Closed-walk bounds for the Γ-matrix Kitaev model on a partly bond-decorated Cairo pentagonal lattice, K = (1, 2)

Spins 3/2, each with five anticommuting Hermitian matrices Γ that square to 1, sit on the infinite Cairo pentagonal lattice with an extra site on each bond of one kind. Its 2D cell has eight sites (A1, A2, B1 to B4, C1, C2), and B4(0,1) is B4 shifted by (0,1) cells. Each cell's twelve bonds form two symmetry classes:
class 1, K₁ = 1: A1–B1, A1–B2, A1–B3, A1–B4(0,1), A2–B1, A2–B2(−1,−1), A2–B3(−1,0), A2–B4 (original bonds, making a connected net)
class 2, K₂ = 2: B1–C1, B2–C1(1,0), B3–C2, B4–C2 (making three-site paths)
A site uses a different Γ for each of its bonds in H = Σ K ΓᵢΓⱼ. Bound the ground-state energy per site, e, without assuming a flux sector.

Bounds are rounded outwards (lower ones down, upper ones up), and any percentage after “over” down. Gaps come from the printed bounds.

Kitaev's mapping turns H into free Majorana fermions with conserved bond signs uᵢⱼ = −uⱼᵢ = ±1. For the best signs, e = −⟨|ε|⟩/2, averaged over the eigenvalues ε of Mᵢⱼ = iKuᵢⱼ. Row sums show |ε| ≤ 4. The moments μₙ = ⟨εⁿ⟩ count closed walks, and odd loops cancel against their reverses. Let w₁, w₂, w₃, w₄ be the mean product of iu around these loops, from −1 (π flux) to 1:
w₁: A1–B1–A2–B4–C2–B3, four hexagons a cell
w₂: A1–B2–A2(1,1)–B4(1,1)–A1(1,0)–B1(1,0)–A2(1,0)–B3, two octagons a cell
w₃: A1–B3–C2–B4–A2–B1–C1–B2(−1,0)–A2(0,1)–B4(0,1), eight decagons a cell
w₄: A1–B1–C1–B2(−1,0)–A2(0,1)–B1(0,1)–A1(0,1)–B3(0,1)–A2(1,1)–B2, four decagons a cell
With ΣK² = 4 at A1, 6 at B1 and 8 at C1,
  μ₂ = 6
  μ₄ = 58
  μ₆ = 624 + 24w₁
  μ₈ = 7054 + 704w₁ + 4w₂
  μ₁₀ = 82416 + 14720w₁ + 160w₂ + 320w₃ + 40w₄

Cauchy–Schwarz gives e ≥ −√μ₂/2 ≥ −1.2248. An even polynomial that touches t = |ε| from above at 3/2 and 7/2 uses more:
  53361 + 36892t² − 2192t⁴ + 64t⁶ − 84000t = (2t − 3)²(2t − 7)²(121 + 40t + 4t²) ≥ 0.
Averaging gives 84000⟨|ε|⟩ ≤ 187513 + 1536w₁, which is at most 189049, at w₁ = 1. So e ≥ −27007/24000 > −1.1253.

For a trial sector, take u = 1 along each bond as listed. Then w₁ = 1, w₂ = 1, w₃ = 1 and w₄ = 1, and this sector has μ₄ = 58 and μ₆ = 648. Hölder's inequality gives e ≤ −√(μ₂³/μ₄)/2 ≤ −0.9649, and polynomials under |ε| of degree 8, 12, 16 and 60 give −1.0466, −1.0867, −1.0943 and −1.1044. An uncertified band sum is −1.1048.

Any even polynomial above |ε| on [0, 4] bounds e from below once every loop is given its worst flux. A linear program picks one of each degree, and Sturm's theorem checks it. The last two columns describe the uncertified optimum, and like the gap they use the loop relations.
degree | loop types | e ≥ | with loop relations | relative gap to −1.1044 | touches at t | w₁, w₂, w₃, w₄
2 | 0 | −1.2248 | −1.2248 | 11% | 2.4 | –
4 | 0 | −1.1596 | −1.1596 | 5.0% | 1.9, 4.0 | –
6 | 1 | −1.1247 | −1.1247 | 1.8% | 1.4, 3.4 | 1
8 | 2 | −1.1157 | −1.1154 | 1.0% | 1.2, 3.1, 4.0 | 1, 1
10 | 4 | −1.1121 | −1.1118 | 0.67% | 1.1, 2.9, 3.7 | 1, 1, 1, 1
12 | 8 | −1.1113 | −1.1103 | 0.53% | 1.1, 2.6, 3.4, 4.0 | 1, 1, 1, 1
14 | 19 | −1.1107 | −1.1087 | 0.39% | 1.0, 2.1, 3.1, 3.8 | 1, 1, 1, 1
16 | 51 | −1.1107 | −1.1075 | 0.28% | 0.9, 1.7, 3.0, 3.7, 4.0 | 1, 1, 1, 1
18 | 131 | −1.1107 | −1.1067 | 0.21% | 0.8, 1.6, 2.9, 3.5, 3.9 | 1, 1, 1, 1
Two loops of type 1 merge into one of type 2, whose sign is their product. That relation requires 2w₁ − w₂ ≤ 1. Without the relations, the optimum at degree 8 has w₁ = 1 and w₂ = −1, which makes the left side 3.

The best lower bound is the table's entry for degree 18 with loop relations, from a separate polynomial that isn't printed. So −1.1067 ≤ e ≤ −1.1044. At degree 18 with the loop relations, w₁ ≤ 0.86 would force e ≥ −1.1043, so over 93% of those hexagons have zero flux; and w₂ ≤ 0.72 would force e ≥ −1.1043, so over 86% of those octagons have zero flux; and w₃ ≤ 0.77 would force e ≥ −1.1042, so over 88% of those decagons have zero flux. Only w₁, w₂ and w₃ were tested in this way.